Raising a lower bound with batches of operators: 11 electrons in 7 orbitals of the radical cation of difluoramine

F₂HN⁺, the radical cation of difluoramine (SMILES FNF, with its heavy atoms numbered from the left). Bond lengths in Å: N–H 1.05. We keep 11 electrons in 7 localized ROHF/6-31G orbitals of the doublet, and freeze the other 14. Filled in the mean field: 1 = σ(N–H), 2 = p(F1), 3 = p(F3), 4 = p′(F1), 5 = p′(F3). Half filled: 6 = p(N). Empty: 7 = σ*(N–H).

Let a_p and b_p remove an up and a down electron from orbital p, and E_pq = a_p†a_q + b_p†b_q. Then H = Σ h_pq E_pq + ½ Σ (pq|rs) (E_pq E_rs − δ_qr E_ps) is defined by these rounded integrals, with h_pq = h_qp and (pq|rs) = (qp|rs) = (rs|pq). Any others are set to zero. That can drop small repulsion integrals, apart from their mean field, which we add to h. With that and the rounding, this H is only a model of the active space. Energies are in millihartree.
h11 = −5390, h22 = −5577, h33 = −5577, h44 = −5584, h55 = −5584, h66 = −5221, h77 = −3857, h12 = −9, h13 = −9, h14 = −74, h15 = −74, h16 = 23, h17 = −602, h23 = −13, h25 = 5, h26 = 25, h27 = 6, h34 = 5, h36 = 25, h37 = 6, h45 = −11, h46 = −6, h47 = 77, h56 = −6, h57 = 77, h67 = −117
(11|11) = 809, (11|22) = 338, (11|33) = 338, (11|44) = 320, (11|55) = 320, (11|66) = 596, (11|77) = 664, (22|22) = 846, (22|33) = 261, (22|44) = 794, (22|55) = 256, (22|66) = 429, (22|77) = 296, (33|33) = 846, (33|44) = 256, (33|55) = 794, (33|66) = 429, (33|77) = 296, (44|44) = 916, (44|55) = 255, (44|66) = 398, (44|77) = 285, (55|55) = 916, (55|66) = 398, (55|77) = 285, (66|66) = 686, (66|77) = 477, (77|77) = 660
(12|12) = 6, (13|13) = 6, (16|16) = 70, (17|17) = 153, (23|23) = 4, (24|24) = 42, (26|26) = 72, (35|35) = 42, (36|36) = 72, (46|46) = 5, (47|47) = 4, (56|56) = 5, (57|57) = 4, (67|67) = 26
(11|14) = −6, (11|15) = −6, (11|16) = 11, (11|17) = 95, (11|23) = 23, (11|26) = 80, (11|27) = 6, (11|36) = 80, (11|37) = 6, (11|47) = 15, (11|57) = 15, (11|67) = −6, (22|14) = 9, (22|17) = 52, (22|23) = −16, (22|26) = −139, (22|27) = −14, (22|36) = 44, (22|37) = 5, (22|46) = −4, (22|47) = −31, (22|56) = 4, (22|67) = 17, (33|15) = 9, (33|17) = 52, (33|23) = −16, (33|26) = 44, (33|27) = 5, (33|36) = −139, (33|37) = −14, (33|46) = 4, (33|56) = −4, (33|57) = −31, (33|67) = 17, (44|14) = 10, (44|17) = 44, (44|23) = −15, (44|26) = −132, (44|27) = −13, (44|36) = 37, (44|37) = 4, (44|45) = −4, (44|46) = −4, (44|47) = −39, (44|56) = 4, (44|67) = 15, (55|15) = 10, (55|17) = 44, (55|23) = −15, (55|26) = 37, (55|27) = 4, (55|36) = −132, (55|37) = −13, (55|45) = −4, (55|46) = 4, (55|56) = −4, (55|57) = −39, (55|67) = 15, (66|12) = −7, (66|13) = −7, (66|16) = −34, (66|17) = 139, (66|23) = 21, (66|26) = 76, (66|27) = 4, (66|36) = 76, (66|37) = 4, (66|67) = 11, (77|14) = −9, (77|15) = −9, (77|16) = 22, (77|17) = −16, (77|23) = 16, (77|26) = 56, (77|27) = 6, (77|36) = 56, (77|37) = 6, (77|47) = 19, (77|57) = 19, (77|67) = −15
(12|13) = 5, (12|16) = 19, (12|67) = 9, (13|16) = 19, (13|67) = 9, (14|17) = 5, (15|17) = 5, (16|17) = −11, (16|26) = −7, (16|27) = 8, (16|36) = −7, (16|37) = 8, (16|67) = 30, (17|23) = 7, (17|26) = 27, (17|36) = 27, (17|47) = −6, (17|57) = −6, (17|67) = 21, (23|26) = 13, (23|36) = 13, (24|46) = −13, (26|27) = 6, (26|36) = 12, (26|47) = 12, (27|67) = 6, (35|56) = −13, (36|37) = 6, (36|57) = 12, (37|67) = 6

E₀ is the lowest energy of this finite-basis H for 11 electrons with total spin 1/2. ⟨H⟩ is linear in the moments γ_pq = ⟨E_pq⟩ and Γ(pq|rs) = ⟨E_pq E_rs⟩ − δ_qr γ_ps, the spin-free one- and two-electron reduced density matrices (RDMs). As H is real, we can take the state to be real, with γ_pq = γ_qp and Γ(pq|rs) = Γ(rs|pq) = Γ(qp|sr). Minimizing ⟨H⟩ over all values of the moments that meet a chosen set of necessary conditions is a semidefinite program, and gives a lower bound (the variational 2-RDM method, or bootstrap).

Our operators are the excitations E_pq, the triplet excitations M_pq = √6 b_p†a_q, the singlet pairs S_pq = b_q a_p + b_p a_q, the triplet pairs T_pq = √6 a_q a_p, the hole pairs S† and T†, and c_p = √2 a_p and c†. The square roots only clear fractions. Averaging a state over all directions of its spin leaves γ and Γ unchanged, so we always do so, for trial states too. Then γ and Γ determine the averages of our operators' products.

The N-representability conditions that we impose are:
- Sum rules, two for the number of electrons and one for the total spin: Σ γ_pp = 11, Σ_r Γ(pq|rr) = 10γ_pq and Σ Γ(pq|qp) = −40.
- Box bounds: 0 ≤ γ_pp ≤ 2, 0 ≤ Γ(pp|qq) ≤ 4, and any other γ is within ±1 and Γ within ±2.
- ⟨A†A⟩ ≥ 0 for each single operator A above.
- The square O†O has ⟨O†O⟩ ≥ 0 for every real combination O of the operators in a chosen basis, so that their moment matrix ⟨A†B⟩ is positive semidefinite. It has a block for each type of operator, and the constant 1 counts as type E. Complete blocks give the P (S, T), Q (S†, T†) and G (E, M) conditions.

This H is small enough to diagonalize, so we do that first. To make a trial state, we take the main kets of the exact lowest state, and optimize and round their amplitudes. This trial state, which we don't normalize, gives an upper bound. In its kets, pq creates the singlet pair a_p†b_q† + a_q†b_p†, pp creates a_p†b_p†, and a lone p creates a_p†.
ψ = 200|11 22 33 44 55 6⟩ − 15|22 33 44 55 77 6⟩ + 7|22 33 44 55 67 1⟩ + 3|22 33 44 55 77 1⟩ + 2|17 22 33 44 55 6⟩ + 2|17 22 44 55 66 3⟩ + 2|17 33 44 55 66 2⟩ + |11 22 44 57 66 3⟩ + |11 33 47 55 66 2⟩ − |12 33 44 55 66 7⟩ − |13 22 44 55 66 7⟩ − |14 22 33 55 77 6⟩ − |15 22 33 44 77 6⟩ − |22 33 44 55 66 7⟩
Its energy is U ≈ −36523.006, and its correlation energy, counted from its first ket, is 15.0. The orbitals hold 1.99, 2.00, 2.00, 2.00, 2.00, 1.00 and 0.01 electrons. By the gap we mean U minus the lower bound, and by a gain or loss a rise or fall of the lower bound. We also solve with complete blocks beforehand, and use that bound and E₀ to judge our progress and decide when to stop.

We start from 21 operators, and add 61 by a quick search that, after each solve, takes the candidate with the highest estimated gain per operator. That gives this basis:
Complete blocks: T
Block E: E11, E15, E17, E22, E26, E32, E33, E36, E37, E44, E53, E55, E56, E57, E63, E66, E71, E77
Block M: M12, M14, M16, M22, M26, M44, M47, M62
Block S: S17, S47, S67, S77
Block S†: all but S15†, S25†, S34†, S35†, S56† and S57†
Block T†: T24†, T26†, T46†, T47†
Block c†: all but c6† and c7†
The bound is then −36557.5.

For a large molecule, one solve for each operator is too slow, so here we add batches of up to 6. A candidate is an operator or small group that would give its block a negative eigenvalue at the minimizer, and its square is that of the lowest eigenvector. In each round we shortlist up to 80 candidates, by cheap estimates that use ψ. Choices are made before rounding, and ties or very near ties are broken arbitrarily. Gains, losses and computed bounds follow from the rounded gaps, so a very small gain or loss shows as zero. Moments, matrix entries, weights and other diagnostics are each rounded from unrounded values, so they can disagree in the last digits, or show as zero when small. Numbers are computed in floating point unless they are called proved. Proved bounds are rounded outwards, and the windows between them come from the printed numbers, as do percentages. By the minimizer we mean the optimal moments, taken near their analytic centre if they aren't unique.

If a square averages to −v at the minimizer, forcing it up to zero should raise the bound by about kv²/2, where k is its stiffness. A new operator often gains more than that, since it allows other squares too. One extra solve gives the stiffness of every square: 1/k = gᵀ(∇²Φ)⁻¹g, where g is the gradient of that average with respect to the independent moments, and Φ = −μ Σ log det is the interior-point solver's barrier, summed over the blocks and scalar inequalities, at the central path's point with μ = gap/200.

Candidates can overlap, if they push the minimizer the same way. With C_ij = g_iᵀ(∇²Φ)⁻¹g_j, the overlap of two is C_ij/√(C_ii C_jj), and a batch's joint estimate is the maximum of w·v − wᵀCw/2 over weights w ≥ 0. We fill batches in several ways: by violation per operator, by estimate per operator, by whatever adds most to the joint estimate per operator, and by estimate within each of the two most promising blocks, if that gives a full batch that is new. To offset the factors √6, we divide the violations in blocks M, T and T† by 3 before comparing them. We then solve again for each batch and keep the best. The gains of single candidates and pairs are shown only for comparison, and the pairs are mostly those with the lowest and highest overlaps.

The dual solution is a certificate: it writes ⟨H⟩ as the bound plus nonnegative terms, such as weighted squares. A term's slack is its value in ψ, so the slacks add up to the gap and show where the bound, or ψ, falls short. In a tight certificate, an operator's square can therefore have a large weight only if the operator nearly annihilates ψ. A certificate's split into squares isn't unique, so squares that we quote in different places can come from different splits.

Round 1. The gap is 34.5.
The candidates in any of the batches:
add | lowest eigenvector of the enlarged matrix | eigenvalue −v | eigenvector's square in ψ | k | kv²/2 | gain
E12 | 0.7 E12 + 0.4 E32 − 0.4 E55 + 0.3 E33 + … | −1.3 | 0.01 | 0.24 | 0.2 | 1.0
E27 | 0.7 E27 − 0.5 E55 + 0.3 E11 + 0.3 E26 + … | −1.1 | 0.05 | 3.4 | 2.1 | 1.9
E34 | 0.7 E34 − 0.6 E22 + 0.2 E33 + 0.2 E44 + … | −1.8 | <0.01 | 0.22 | 0.4 | 0.1
E42 | 0.7 E42 + 0.7 E32 − 0.2 E36 + 0.1 E37 + … | −1.5 | 0.01 | 0.29 | 0.3 | 0.2
E43 | 0.7 E43 − 0.6 E22 + 0.2 E44 + 0.2 E33 + … | −1.8 | <0.01 | 0.22 | 0.4 | 0.1
E47 | 0.7 E47 + 0.4 E11 + 0.4 E32 − 0.2 E55 + … | −0.60 | 0.007 | 8.8 | 1.6 | 5.4
E52 | 0.7 E52 − 0.7 E57 − 0.2 E66 − 0.2 E56 + … | −1.5 | <0.01 | 0.75 | 0.8 | 0.9
E67 | 0.7 E67 + 0.5 E55 − 0.4 E22 − 0.2 E11 + … | −0.71 | 0.009 | 17 | 4.3 | 6.5
E74 | 0.6 E26 + 0.5 E11 − 0.3 E55 + 0.3 E74 + … | −0.16 | 0.15 | 66 | 0.8 | 6.7
E76 | 0.6 E55 + 0.5 E76 − 0.4 E22 − 0.4 E26 + … | −0.44 | 0.25 | 18 | 1.7 | 5.2
M11 | 0.7 M11 + 0.7 M47 + 0.05 M16 + 0.04 M62 + … | −0.41 | 0.010 | 63 | 5.3 | 5.6
M17 | 0.7 M17 − 0.5 M12 − 0.4 M14 + 0.2 M16 + … | −0.59 | 0.040 | 14 | 2.4 | 7.9
M24 | 0.7 M24 + 0.7 M16 + 0.04 M14 + … | −1.5 | 0.01 | 0.54 | 0.6 | 0.3
M27 | 0.7 M27 + 0.7 M26 − 0.2 M16 + … | −0.44 | 0.003 | 26 | 2.5 | 1.5
M67 | 0.7 M67 − 0.6 M22 + 0.2 M12 − 0.2 M62 + … | −0.46 | 0.089 | 18 | 1.9 | 1.3
M76 | 0.8 M22 + 0.5 M16 − 0.2 M26 − 0.2 M76 + … | −0.070 | 0.075 | 140 | 0.3 | 0.7
S16 | 0.7 S77 + 0.6 S67 + 0.3 S16 + 0.2 S17 + … | −0.093 | 0.062 | 310 | 1.3 | 2.6
S66 | 0.7 S66 + 0.7 S77 + 0.2 S67 + … | −0.39 | 0.013 | 33 | 2.5 | 2.3
S34† | 0.7 S34† + 0.5 S33† + 0.5 S44† − 0.2 S37† + … | −1.8 | <0.01 | 0.052 | 0.1 | 0.0
T27† | 0.7 T26† − 0.7 T27† + 0.03 T24† + … | −0.82 | <0.001 | 7.4 | 2.5 | 1.7
T37† | 0.7 T37† + 0.7 T24† + 0.1 T46† − 0.1 T47† + … | −0.73 | <0.001 | 1.4 | 0.4 | 0.2
Some pairs of them:
one | other | overlap | gain from both
E34 | E43 | 0.96 | 0.2
E42 | E43 | 0.94 | 0.3
M17 | T37† | −0.10 | 8.1
M24 | S34† | 0.00 | 0.3
The batches:
filled by | candidates | sum of estimates | joint estimate | gain
most violated | E34; E43; S34†; E52; E42; E12 | 2.2 | 1.3 | 1.4
highest estimates | M11; E67; M27; S66; T27†; M17 | 19.5 | 12 | 16.1
best joint estimate | M11; E67; S66; M17; S16; T37† | 16.2 | 13 | 16.5
block M only | M11; M27; M17; M67; M24; M76 | 13.0 | 8.0 | 13.8
block E only | E67; E27; E76; E47; E52; E74 | 11.3 | 6.6 | 19.4
We keep E27, E47, E52, E67, E74 and E76.

Round 2. The gap is 15.07.
Terms with most slack, taking at most one from each block: the square of E26 + 0.81 E17 + 0.34 E15 + 0.32 E32 + … with weight 121 has 3.4; the square of S16† + 0.16 S67† + 0.15 S13† + 0.15 S12† + … with weight 190 has 3.1.
The off-diagonal moments that lower the minimizer's energy most, relative to ψ, are Γ(17|66) = −0.06 (−0.01 in ψ; coefficient 278 in ⟨H⟩, counting every term with this moment), Γ(11|17) = −0.07 (−0.01 in ψ; coefficient 190 in ⟨H⟩), Γ(17|33) = −0.11 (−0.03 in ψ; coefficient 104 in ⟨H⟩) and Γ(17|22) = −0.11 (−0.03 in ψ; coefficient 104 in ⟨H⟩).
The candidates in any of the batches:
add | eigenvector | −v | in ψ | k | kv²/2 | gain
E16 | 0.7 E16 − 0.4 E32 − 0.3 E37 − 0.3 E27 + … | −0.23 | 0.010 | 0.16 | <0.01 | 1.21
E23 | 0.7 E23 − 0.5 E47 + 0.5 E17 + 0.05 E71 + … | −0.059 | 0.0012 | 62 | 0.11 | 0.35
E31 | 0.7 E31 + 0.5 E26 − 0.4 E56 − 0.3 E36 + … | −0.22 | 0.004 | 0.088 | <0.01 | 0.36
E34 | 0.7 E34 + 0.7 E26 − 0.1 E36 − 0.09 E66 + … | −0.20 | 0.004 | 0.15 | <0.01 | 0.00
E46 | 0.7 E46 − 0.6 E32 − 0.3 E37 − 0.1 E11 + … | −0.22 | 0.001 | 0.21 | 0.01 | 0.37
E51 | 0.7 E51 + 0.4 E17 + 0.4 E57 − 0.3 E56 + … | −0.30 | 0.002 | 0.19 | 0.01 | 1.44
M17, M51 | 0.7 M51 − 0.7 M17 − 0.04 M47 + … | −0.56 | 0.019 | 3.0 | 0.47 | 1.42
S11 | S77 + 0.1 S11 − 0.06 S47 + 0.05 S67 + … | −0.032 | 0.0044 | 1700 | 0.87 | 1.70
S16 | 0.9 S67 + 0.4 S77 + 0.2 S16 − 0.2 S47 + … | −0.034 | 0.023 | 970 | 0.56 | 0.97
S26 | 0.8 S77 − 0.6 S17 − 0.2 S67 + 0.04 S26 + … | −0.0015 | 0.016 | 6300 | 0.01 | 0.04
S27 | 0.6 S17 + 0.5 S67 − 0.5 S77 − 0.2 S27 + … | −0.0010 | 0.0073 | 7500 | <0.01 | 0.03
S57 | 0.7 S77 − 0.6 S17 − 0.3 S67 + 0.2 S57 + … | −0.0012 | 0.011 | 4500 | <0.01 | 0.01
S66 | 0.7 S77 + 0.7 S66 − 0.07 S17 + 0.03 S67 + … | −0.091 | 0.013 | 73 | 0.30 | 0.46
S57† | 0.7 S57† + 0.7 S11† − 0.08 S12† − 0.07 S24† + … | −0.39 | 0.001 | 10 | 0.76 | 1.36
T17† | 0.7 T17† + 0.7 T26† − 0.04 T24† + … | −0.18 | 0.002 | 7.3 | 0.12 | 0.18
Some pairs of them:
one | other | overlap | gain from both
E16 | E31 | 0.48 | 1.50
E34 | E46 | 0.94 | 0.39
E46 | S57† | −0.09 | 1.71
E51 | S66 | 0.00 | 1.92
The batches:
filled by | candidates | sum of estimates | joint estimate | gain
most violated | S57†; E51; E16; E46; E31; E34 | 0.78 | 0.77 | 3.18
highest estimates | S11; S57†; S16; S66; M17, M51 | 2.96 | 2.1 | 4.68
best joint estimate | S11; S57†; S66; S16; E23; T17† | 2.72 | 2.1 | 5.02
block S only | S11; S16; S66; S26; S27; S57 | 1.74 | 1.3 | 4.53
We keep E23, S11, S16, S66, S57† and T17†. Since E23 puts an electron into the nearly full p(F1), it nearly annihilates ψ, and its square averages to only 0.0004 there.

Round 3. The gap is 10.05.
Slack in each block or other part of the certificate, leaving out any that rounds to zero: single operators 0.2, E 4.7, M 0.7, S 0.9, S† 2.5, T 0.2, T† 0.6, c† 0.3.
Terms with most slack: the square of E26 + 0.43 E17 + 0.41 E67 − 0.24 E57 + … with weight 244 has 2.5; the square of S16† + 0.21 S13† + 0.2 S12† + 0.16 S66† + … with weight 172 has 1.7; the square of S67 + 0.28 S17 − 0.16 S77 + 0.12 S16 + … with weight 79 has 0.8.
Off the diagonal, the energy is lowered most by Γ(16|63) = 0.53 (0.00 in ψ; coefficient −14 in ⟨H⟩), Γ(17|17) = −0.19 (−0.15 in ψ; coefficient 153 in ⟨H⟩) and Γ(17|66) = −0.035 (−0.014 in ψ; coefficient 278 in ⟨H⟩).
The candidates in any of the batches:
add | eigenvector | −v | in ψ | k | kv²/2 | gain
E13 | 0.7 E13 + 0.6 E66 − 0.2 E44 − 0.2 E55 + … | −0.60 | 0.012 | 0.14 | 0.03 | 0.06
E16 | 0.7 E16 − 0.6 E36 + 0.2 E32 + 0.2 E33 + … | −0.58 | 0.003 | 0.16 | 0.03 | 0.36
E31 | 0.7 E31 + 0.6 E66 − 0.2 E44 − 0.2 E55 + … | −0.64 | 0.002 | 0.14 | 0.03 | 0.06
E34 | 0.7 E34 + 0.7 E26 − 0.2 E56 + 0.07 E76 + … | −0.27 | 0.007 | 0.13 | <0.01 | 0.01
E46 | 0.7 E46 − 0.6 E32 − 0.3 E37 − 0.1 E11 + … | −0.29 | 0.001 | 0.16 | 0.01 | 0.35
M11 | 0.7 M11 − 0.5 M22 − 0.4 M14 + 0.2 M26 + … | −0.0082 | 0.012 | 3000 | 0.10 | 0.22
S12 | S67 + 0.2 S17 + 0.1 S16 + 0.021 S12 + … | −0.00089 | 0.010 | 53000 | 0.02 | 0.06
S13 | S67 + 0.2 S17 + 0.1 S16 + 0.021 S13 + … | −0.00085 | 0.010 | 54000 | 0.02 | 0.05
S26 | S77 + 0.09 S11 + 0.09 S67 + 0.08 S26 + … | −0.0071 | 0.0087 | 2700 | 0.07 | 0.18
S27 | 0.8 S17 − 0.5 S27 + 0.4 S67 − 0.2 S77 + … | −0.0035 | 0.0044 | 3400 | 0.02 | 0.07
S36 | S77 − 0.1 S17 + 0.09 S11 + 0.06 S36 + … | −0.0041 | 0.0058 | 4100 | 0.03 | 0.10
S57 | 0.7 S77 − 0.6 S17 + 0.3 S57 − 0.2 S67 + … | −0.0030 | 0.0023 | 4500 | 0.02 | 0.07
S34† | 0.7 S34† − 0.7 S14† − 0.06 S13† − 0.04 S46† + … | −0.24 | <0.001 | 0.016 | <0.01 | 0.00
T16†, T36† | 0.7 T36† + 0.6 T16† − 0.3 T24† + 0.1 T47† + … | −1.2 | 0.01 | 0.046 | 0.03 | 0.37
T27† | 0.8 T17† + 0.6 T27† − 0.1 T24† − 0.07 T46† + … | −0.016 | 0.0025 | 920 | 0.12 | 0.25
T37† | 0.7 T37† + 0.6 T17† − 0.4 T47† − 0.1 T46† + … | −0.0062 | 0.0015 | 1000 | 0.02 | 0.07
T57† | 0.7 T57† + 0.7 T17† − 0.09 T47† − 0.09 T46† + … | −0.011 | 0.0019 | 1400 | 0.08 | 0.19
T67† | 0.9 T24† + 0.4 T17† + 0.3 T47† + 0.06 T67† + … | −0.010 | 0.0092 | 4000 | 0.20 | 0.86
c6† | 0.9 c5† + 0.4 c1† + 0.3 c4† + 0.05 c6† + … | −0.0030 | 0.0049 | 12000 | 0.05 | 0.14
Some pairs of them:
one | other | overlap | gain from both
E13 | E31 | 0.93 | 0.13
E31 | c6† | −0.01 | 0.21
E34 | E46 | 0.95 | 0.35
T27† | T37† | −0.34 | 0.42
The batches:
filled by | candidates | sum of estimates | joint estimate | gain
most violated | E31; E13; E16; E46; E34; S34† | 0.10 | 0.04 | 0.68
highest estimates | T67†; T27†; M11; T57†; S26; c6† | 0.62 | 0.56 | 1.76
best joint estimate | T67†; M11; T57†; T27†; T37†; S12 | 0.54 | 0.61 | 1.88
block T† only | T67†; T27†; T57†; T37†; T16†, T36† | 0.45 | 0.50 | 2.85
block S only | S26; S36; S27; S12; S57; S13 | 0.18 | 0.18 | 0.69
We keep T16†, T27†, T36†, T37†, T57† and T67†.

Round 4. The gap is 7.20.
The candidates in any of the batches:
add | eigenvector | −v | in ψ | k | kv²/2 | gain
E14 | 0.7 E56 − 0.7 E14 + … | −0.59 | 0.007 | 0.054 | 0.01 | 0.23
E46 | 0.7 E46 + 0.7 E15 − 0.05 E11 + 0.03 E55 + … | −0.60 | 0.007 | 0.054 | 0.01 | 0.34
E51 | 0.7 E51 + 0.7 E57 + 0.07 E36 + 0.05 E47 + … | −0.13 | 0.002 | 0.36 | <0.01 | 0.16
M11 | 0.8 M11 + 0.4 M26 + 0.3 M22 + 0.2 M47 + … | −0.0028 | 0.0056 | 4500 | 0.02 | 0.04
M41 | 0.7 M41 + 0.7 M22 + 0.2 M14 − 0.07 M16 + … | −0.020 | 0.0020 | 740 | 0.15 | 0.28
M46 | 0.6 M46 + 0.6 M16 + 0.4 M14 + 0.2 M26 + … | −0.0029 | 0.015 | 2500 | 0.01 | 0.04
M56 | 0.7 M56 − 0.7 M14 + … | −0.57 | 0.020 | 0.054 | 0.01 | 0.00
M72 | 0.8 M16 + 0.6 M14 + 0.2 M26 − 0.03 M72 + … | −0.0044 | 0.030 | 680 | 0.01 | 0.01
M76 | 0.8 M16 + 0.5 M14 + 0.2 M26 − 0.03 M76 + … | −0.0030 | 0.025 | 1800 | 0.01 | 0.02
S12 | S67 − 0.2 S77 + 0.1 S17 + 0.03 S12 + … | −0.0012 | 0.0071 | 63000 | 0.05 | 0.11
S13 | 0.9 S67 − 0.3 S77 + 0.1 S17 + 0.025 S13 + … | −0.0012 | 0.0066 | 55000 | 0.04 | 0.11
S14 | 0.9 S77 − 0.2 S17 + 0.2 S67 − 0.016 S14 + … | −0.00047 | 0.0018 | 39000 | <0.01 | 0.02
S26 | 0.9 S77 − 0.3 S17 − 0.1 S67 + 0.024 S26 + … | −0.00055 | 0.0021 | 31000 | <0.01 | 0.02
S36 | S77 − 0.2 S17 + 0.09 S11 + 0.05 S36 + … | −0.0026 | 0.0043 | 6400 | 0.02 | 0.08
S57 | 0.7 S77 − 0.6 S17 + 0.3 S57 + 0.09 S67 + … | −0.0019 | 0.0024 | 6800 | 0.01 | 0.04
S15† | 0.7 S15† + 0.7 S57† − 0.2 S16† + 0.1 S37† + … | −0.13 | 0.002 | 0.19 | <0.01 | 0.28
T45† | 0.7 T45† − 0.7 T16† + 0.03 T26† − 0.03 T27† + … | −1.2 | 0.01 | 0.014 | 0.01 | 0.01
Some pairs of them:
one | other | overlap | gain from both
E14 | E46 | 1.00 | 0.57
E46 | M56 | 1.00 | 0.34
E51 | M56 | 0.00 | 0.16
M41 | M46 | −0.19 | 0.44
The batches:
filled by | candidates | sum of estimates | joint estimate | gain
most violated | E46; E14; T45†; M56; S15†; E51 | 0.04 | 0.01 | 0.93
highest estimates | M41; S12; S13; S36; M11; S57 | 0.29 | 0.26 | 0.67
best joint estimate | M41; S12; M46; S36; S13; M11 | 0.29 | 0.28 | 0.95
block M only | M41; M11; M46; M56; M76; M72 | 0.21 | 0.22 | 0.70
block S only | S12; S13; S36; S57; S26; S14 | 0.12 | 0.10 | 0.42
We keep M11, M41, M46, S12, S13 and S36.

Round 5. The gap is 6.25.
Off the diagonal, the energy is lowered most by Γ(17|17) = −0.176 (−0.149 in ψ; coefficient 153 in ⟨H⟩), Γ(17|26) = −0.08 (−0.02 in ψ; coefficient 54 in ⟨H⟩), Γ(36|55) = 0.011 (0.000 in ψ; coefficient −264 in ⟨H⟩) and Γ(17|66) = −0.024 (−0.014 in ψ; coefficient 278 in ⟨H⟩).
The candidates in any of the batches:
add | eigenvector | −v | in ψ | k | kv²/2 | gain
E14 | 0.7 E56 − 0.7 E14 + … | −0.64 | 0.007 | 0.047 | 0.01 | 0.01
E41 | 0.7 E41 − 0.7 E27 − 0.2 E37 + 0.08 E57 + … | −0.10 | <0.001 | 0.62 | <0.01 | 0.03
E42 | 0.7 E42 + 0.7 E17 + 0.08 E15 + 0.06 E71 + … | −0.10 | 0.001 | 0.86 | <0.01 | 0.01
E46 | 0.7 E46 + 0.7 E15 + … | −0.64 | 0.007 | 0.047 | 0.01 | 0.01
E51 | 0.7 E51 + 0.7 E57 + 0.08 E47 − 0.06 E26 + … | −0.12 | 0.002 | 0.33 | <0.01 | 0.15
E62 | 0.9 E17 + 0.3 E47 + 0.09 E62 + 0.08 E71 + … | −0.0076 | 0.0042 | 350 | 0.01 | 1.01
M15 | 0.7 M46 + 0.7 M15 + 0.04 M16 + … | −0.62 | 0.020 | 0.046 | 0.01 | 0.03
M17 | 0.8 M11 + 0.4 M26 − 0.3 M47 − 0.2 M17 + … | −0.0013 | 0.0046 | 6800 | 0.01 | 0.02
M56 | 0.7 M56 − 0.7 M14 + 0.07 M11 + 0.03 M16 + … | −0.62 | 0.020 | 0.043 | 0.01 | 0.00
S14 | S77 − 0.1 S17 + 0.09 S11 − 0.021 S14 + … | −0.00082 | 0.0016 | 30000 | 0.01 | 0.06
S15 | S77 − 0.1 S17 + 0.09 S11 − 0.06 S15 + … | −0.0075 | 0.0067 | 69 | <0.01 | 0.09
S26 | S77 − 0.2 S17 + 0.08 S11 + 0.04 S26 + … | −0.0016 | 0.0031 | 14000 | 0.02 | 0.06
S37 | 0.8 S77 + 0.5 S67 − 0.2 S17 + 0.1 S37 + … | −0.00040 | 0.0034 | 9000 | <0.01 | 0.01
S55 | S77 − 0.3 S17 + 0.09 S47 + 0.006 S55 + … | −0.00014 | 0.0016 | 56000 | <0.01 | 0.01
S57 | 0.7 S77 − 0.6 S17 + 0.3 S57 + 0.2 S67 + … | −0.0014 | 0.0025 | 8200 | 0.01 | 0.03
S15† | 0.7 S15† + 0.7 S57† − 0.2 S16† + 0.1 S37† + … | −0.12 | 0.002 | 0.18 | <0.01 | 0.26
T12† | 0.7 T12† − 0.7 T47† + 0.04 T36† − 0.03 T67† + … | −0.20 | 0.002 | 0.26 | 0.01 | 0.19
T45† | 0.7 T45† − 0.7 T16† + 0.04 T26† + 0.04 T36† + … | −1.3 | 0.01 | 0.012 | 0.01 | 0.01
Some pairs of them:
one | other | overlap | gain from both
E14 | E46 | 1.00 | 0.01
E41 | E51 | −0.04 | 0.17
E41 | S15 | −0.31 | 0.12
E46 | T45† | 1.00 | 0.02
The batches:
filled by | candidates | sum of estimates | joint estimate | gain
most violated | E46; E14; T45†; M15; M56; S15† | 0.05 | 0.01 | 0.28
highest estimates | S26; E62; S14; T45†; E46; E14 | 0.07 | 0.04 | 1.12
best joint estimate | S26; E62; T45†; S57; M17; T12† | 0.07 | 0.06 | 1.16
block S only | S26; S14; S57; S15; S37; S55 | 0.04 | 0.03 | 0.21
block E only | E62; E46; E14; E42; E41; E51 | 0.03 | 0.03 | 1.23
We keep E14, E41, E42, E46, E51 and E62.

Round 6. The gap is 5.02.
Terms with most slack: the square of S16† + 0.2 S66† + 0.16 S12† + 0.11 S13† + … with weight 181 has 1.3; the square of S67 + 0.14 S17 + 0.09 S16 − 0.08 S77 + … with weight 152 has 1.0.
The candidates in any of the batches:
add | eigenvector | −v | in ψ | k | kv²/2 | gain
E16 | 0.7 E16 − 0.5 E23 − 0.4 E32 − 0.3 E15 + … | −0.38 | 0.004 | 0.030 | <0.01 | 0.04
E21 | 0.7 E21 + 0.7 E36 + 0.08 E57 − 0.05 E51 + … | −0.26 | <0.001 | 0.037 | <0.01 | 0.01
E31 | 0.7 E31 + 0.6 E26 + 0.3 E36 − 0.2 E47 + … | −0.24 | <0.001 | 0.041 | <0.01 | 0.02
E45 | 0.7 E45 − 0.7 E17 + 0.09 E11 − 0.06 E71 + … | −0.12 | <0.001 | 0.12 | <0.01 | 0.01
E61 | 0.6 E32 + 0.5 E23 − 0.3 E61 + 0.3 E51 + … | −0.15 | 0.11 | 0.082 | <0.01 | 0.33
E75 | 0.6 E42 + 0.6 E17 − 0.5 E36 − 0.05 E75 + … | −0.0055 | 0.0049 | 1100 | 0.02 | 0.54
M17 | 0.6 M11 − 0.6 M47 + 0.4 M26 − 0.2 M17 + … | −0.00090 | 0.0027 | 10000 | <0.01 | 0.02
M77 | 0.7 M11 + 0.6 M77 + 0.3 M44 − 0.3 M47 + … | −0.00095 | 0.0063 | 5200 | <0.01 | 0.01
S14 | S77 − 0.2 S17 + 0.08 S11 − 0.019 S14 + … | −0.00067 | 0.0016 | 73000 | 0.02 | 0.05
S26 | S77 − 0.2 S17 + 0.08 S11 + 0.024 S26 + … | −0.00058 | 0.0021 | 45000 | 0.01 | 0.03
S27 | S67 + 0.1 S27 + 0.1 S77 + 0.1 S16 + … | −0.00031 | 0.0066 | 57000 | <0.01 | 0.03
S37 | 0.8 S67 + 0.5 S77 + 0.2 S37 + 0.1 S16 + … | −0.00043 | 0.0055 | 21000 | <0.01 | 0.01
S55 | S77 − 0.3 S17 + 0.08 S11 + 0.007 S55 + … | −0.00019 | 0.0017 | 130000 | <0.01 | 0.02
S57 | 0.9 S77 − 0.3 S17 + 0.2 S57 + 0.2 S67 + … | −0.00094 | 0.0021 | 13000 | 0.01 | 0.03
S15† | 0.7 S15† − 0.5 S16† − 0.4 S47† + 0.1 S37† + … | −0.21 | 0.008 | 0.026 | <0.01 | 0.20
T13† | 0.7 T13† + 0.7 T26† + 0.2 T36† + … | −0.56 | <0.001 | 0.009 | <0.01 | 0.02
Some pairs of them:
one | other | overlap | gain from both
E16 | E61 | 0.99 | 0.42
E16 | T13† | 0.70 | 0.07
E21 | T13† | 0.95 | 0.02
M17 | S27 | −0.40 | 0.05
The batches:
filled by | candidates | sum of estimates | joint estimate | gain
most violated | E16; E21; E31; S15†; T13†; E61 | 0.00 | <0.01 | 1.13
highest estimates | E75; S14; S26; S57; M17; S27 | 0.06 | 0.05 | 0.67
best joint estimate | E75; S14; M77; S57; E16; S27 | 0.05 | 0.05 | 0.71
block S only | S14; S26; S57; S27; S55; S37 | 0.04 | 0.03 | 0.16
block E only | E75; E16; E21; E31; E61; E45 | 0.02 | 0.02 | 1.31
We keep E16, E21, E31, E45, E61 and E75.

Round 7. The gap is 3.71.
Terms with most slack: the square of S16† − 0.6 S27† − 0.28 S37† + 0.16 S12† + … with weight 172 has 0.9; the square of E67 + 0.63 E21 + 0.34 E31 − 0.19 E16 + … with weight 163 has 0.7.
The candidates in any of the batches:
add | eigenvector | −v | in ψ | k | kv²/2 | gain
E25 | 0.7 E25 − 0.6 E27 − 0.3 E36 − 0.2 E67 + … | −0.021 | 0.0006 | 0.10 | <0.01 | 0.00
E35 | 0.7 E35 − 0.6 E37 + 0.2 E26 − 0.2 E36 + … | −0.020 | 0.0004 | 0.089 | <0.01 | 0.00
E43 | 0.7 E43 − 0.7 E57 − 0.2 E46 + 0.1 E51 + … | −0.017 | 0.0004 | 0.046 | <0.01 | 0.00
M17 | 0.7 M47 − 0.5 M11 − 0.4 M26 + 0.2 M17 + … | −0.00054 | 0.0018 | 17000 | <0.01 | 0.01
M71 | 0.6 M26 + 0.6 M11 − 0.5 M47 − 0.015 M71 + … | −0.00070 | 0.0020 | 12000 | <0.01 | 0.01
M77 | 0.6 M11 + 0.5 M77 + 0.3 M22 + 0.3 M41 + … | −0.00094 | 0.0050 | 6800 | <0.01 | 0.01
S14 | 0.9 S77 − 0.3 S17 − 0.1 S67 − 0.017 S14 + … | −0.00054 | 0.0012 | 90000 | 0.01 | 0.03
S15 | S77 − 0.2 S17 + 0.1 S66 − 0.03 S15 + … | −0.0013 | 0.0016 | 39000 | 0.03 | 0.07
S26 | 0.9 S77 − 0.4 S17 − 0.2 S67 + 0.008 S26 + … | −0.000066 | 0.0014 | 180000 | <0.01 | 0.00
S44 | 0.9 S77 − 0.4 S17 − 0.2 S67 + 0.003 S44 + … | −0.000026 | 0.0013 | 210000 | <0.01 | 0.00
S55 | 0.9 S77 − 0.4 S17 − 0.2 S67 + 0.004 S55 + … | −0.000057 | 0.0013 | 200000 | <0.01 | 0.00
S57 | 0.8 S77 − 0.5 S17 − 0.2 S67 + 0.2 S57 + … | −0.00053 | 0.0014 | 22000 | <0.01 | 0.01
S25† | 0.7 S25† − 0.6 S27† − 0.3 S16† + 0.2 S36† + … | −0.021 | 0.0005 | 0.045 | <0.01 | 0.00
S35† | 0.7 S35† − 0.5 S37† − 0.4 S47† − 0.2 S16† + … | −0.030 | 0.0013 | 0.059 | <0.01 | 0.00
S56† | 0.7 S56† − 0.6 S14† − 0.3 S27† − 0.2 S45† + … | −0.017 | 0.0001 | 0.13 | <0.01 | 0.01
T12† | 0.8 T12† − 0.5 T24† − 0.3 T17† − 0.2 T36† + … | −0.0010 | 0.00044 | 3000 | <0.01 | 0.03
T13† | 0.8 T13† + 0.4 T17† − 0.3 T24† − 0.2 T26† + … | −0.0013 | 0.00070 | 2500 | <0.01 | 0.02
T14† | 0.7 T14† − 0.5 T36† − 0.4 T17† − 0.2 T24† + … | −0.00050 | 0.00069 | 6000 | <0.01 | 0.01
T25† | 0.7 T25† + 0.6 T27† − 0.2 T36† − 0.1 T16† + … | −0.019 | 0.0012 | 0.083 | <0.01 | 0.00
T35† | 0.7 T35† + 0.4 T37† − 0.4 T47† − 0.2 T16† + … | −0.028 | 0.0015 | 0.068 | <0.01 | 0.00
T56† | 0.7 T56† − 0.6 T27† + 0.3 T37† − 0.2 T17† + … | −0.0073 | 0.00033 | 19 | <0.01 | 0.01
Some pairs of them:
one | other | overlap | gain from both
M77 | S14 | −0.20 | 0.05
S26 | T12† | −0.02 | 0.04
S44 | S55 | 0.95 | 0.00
S35† | T35† | 0.94 | 0.29
The batches:
filled by | candidates | sum of estimates | joint estimate | gain
most violated | S35†; E25; S25†; E35; S56†; E43 | 0.00 | <0.01 | 0.07
highest estimates | S15; S14; S57; M77; M71; M17 | 0.04 | 0.04 | 0.16
best joint estimate | S15; M77; S57; T13†; T12†; S14 | 0.04 | 0.05 | 0.19
block S only | S15; S14; S57; S26; S55; S44 | 0.04 | 0.04 | 0.12
block T† only | T13†; T12†; T14†; T56†; T35†; T25† | 0.00 | 0.01 | 0.10
We keep M77, S14, S15, S57, T12† and T13†.

With 42 operators added, the bound is −36526.53 and the gap is 3.52. We stop here, because none of the batches that we try next would close even a twentieth of the gap.

Gains from completing one block: E → 0.05; M → 1.55; S → 0.01; S† → 0.13; T† → 0.05.
Completing every block, which gives all of P, Q and G, would leave a gap of 1.499. Adding the T1 and T2 conditions as well, ⟨O†O + OO†⟩ ≥ 0 for every cubic O, would leave 0.212.

The sum-of-squares certificate for the conditions that we chose, rounded to rational numbers and verified in exact arithmetic, proves E₀ ≥ −36526.53. These are some of its main squares:
weight | operator | slack
424 | E17 + 0.31 E26 + 0.18 E36 + 0.13 E66 + … | 0.21
316 | E36 − 0.43 E55 + 0.18 E77 + 0.18 E11 + … | 0.09
221 | E57 − 0.11 E33 + 0.09 E11 + 0.08 E77 + … | 0.17
185 | S16† − 0.55 S27† − 0.27 S37† + 0.17 S12† + … | 0.81
156 | E67 + 0.69 E21 + 0.36 E31 + 0.31 E26 + … | 0.72
70 | S77 − 0.43 S17 − 0.23 S67 + 0.09 S66 + … | 0.10
Since E17 puts an electron into the nearly full σ(N–H), it nearly annihilates ψ, and its square averages to only 0.013 there.
The sum E11 + E77 counts the electrons in σ(N–H) and σ*(N–H) together, and that number fluctuates much less than its parts: its variance is 0.00045 in ψ, against 0.026 for E77 alone.
The sum E11 + E77 counts the electrons in σ(N–H) and σ*(N–H) together, and that number fluctuates much less than its parts: its variance is 0.00045 in ψ, against 0.025 for E11 alone.

With the trial state, we have proved −36526.53 ≤ E₀ ≤ −36523.00, a window of 3.53, or 24% of ψ's correlation energy. Our earlier diagonalization gave E₀ ≈ −36523.21, so the lower bound is off by 3.32 and the upper by 0.21.